Random isotopes in a harmonic body-centred cubic lattice: the zero-point energy

Atoms of mass 1 on an infinite body-centred cubic lattice move in three dimensions. A spring along the unit vector d costs ½K(d·(x_i − x_j))², with K = 4 to first neighbours (4 springs per atom) and K = 1 to second neighbours (3 springs per atom). Independently, with probability 1/2, each atom has its mass multiplied by 1/4.
Bound the quantum ground-state energy per atom, e, with ħ = 1.

Bounds and ranges, including those in percent, are rounded outwards (lower ends down, upper ends up). Gaps and other percentages come from the printed bounds.

Let ξ = 1 or 4 be the factor on an atom's inverse mass, so that ξ_k = ⟨ξᵏ⟩ = 5/2, 17/2, 65/2, 257/2. With D the force-constant matrix in mass-weighted coordinates, e = ½ tr √D per atom. This is 5.1174 to 5.1186 if every ξ = 1, and 10.2348 to 10.2371 if every ξ = 4. It is jointly concave in the ξ's and, as a trace norm, jointly convex in their square roots. By Jensen's inequality, the uniform crystal with ξ = 5/2 gives e ≤ 8.094, and that with ξ = 9/4 = ⟨√ξ⟩² gives e ≥ 7.676. The latter is also the energy of two pure domains, up to rounding.

At most μ₀ = 3 modes per atom can have ω > 0. The moments μ_k = tr Dᵏ per atom are sums over closed walks on the atoms. Staying has the matrix weight Σ K ddᵀ/m, and stepping along a spring −K ddᵀ/m. Using one atom j times brings a factor ξ_j:
μ₁ = 38ξ₁ = 95
μ₂ = (1444/3)ξ₂ + 134ξ₁² = 29573/6
μ₃ = (54872/9)ξ₃ + 5092ξ₁ξ₂ + 128ξ₁³ = 2775185/9
μ₄ = (2085136/27)ξ₄ + (773984/9)ξ₁ξ₃ + (405478/9)ξ₂² + 14348ξ₁²ξ₂ + (17408/27)ξ₁⁴ = 62860705/3

Now 2e sums ω over the modes, and μ_k sums ω²ᵏ. By Hölder's inequality, e ≤ ½√(μ₀μ₁) ≤ 8.441 and e ≥ ½√(μ₁³/μ₂) ≥ 6.594. Polynomials that are nonnegative for ω ≥ 0 and have no odd power beyond ω, summed over the modes, do better:
(ω − 4)²(ω − 8)²(ω² + 24ω + 176) = ω⁶ − 192ω⁴ + 19200ω² − 110592ω + 180224 ≥ 0, so 221184e ≤ 180224μ₀ + 19200μ₁ − 192μ₂ + μ₃, or e ≤ 7.807.
ω(ω − 5)²(ω − 8)²(209ω³ + 5434ω² + 50441ω + 175760) = 209ω⁸ − 38802ω⁶ + 2673089ω⁴ − 102084800ω² + 281216000ω ≥ 0, so 562432000e ≥ 102084800μ₁ − 2673089μ₂ + 38802μ₃ − 209μ₄, or e ≥ 7.304.

Such polynomials with n double roots need the moments up to μ_2n, and the best roots are Gauss nodes. The moments are exact, from an expansion in the fluctuations of ξ with the listed number of terms.
n | μ_2n/μ_(2n−1) | terms | e ≥ | e ≤ | gap/upper bound | seconds from n − 1 to n
2 | 68.0 | 6564 | 7.337 | 7.800 | 5.9% | 0.02
3 | 73.7 | 101584 | 7.572 | 7.728 | 2.0% | 0.2
4 | 77.1 | 1436580 | 7.642 | 7.710 | 0.88% | 5
The moments haven't caught up with the lower bound from uniform crystals, and 7.676 ≤ e ≤ 7.710.

The random mixture lies at most 0.45% above two pure domains. At other probabilities, with n = 3 or the domains for the lower bound:
probability | μ₁ | μ₂ | e ≥ | e ≤ | excess over domains
0.1 | 49.4 | 1429.8 | 5.629 (domains) | 5.664 | at most 0.62%
0.25 | 66.5 | 64721/24 | 6.396 (domains) | 6.447 | at most 0.79%
0.75 | 123.5 | 175481/24 | 8.955 (domains) | 8.998 | at most 0.48%
0.9 | 140.6 | 8813.8 | 9.7230 (domains) | 9.7521 | at most 0.30%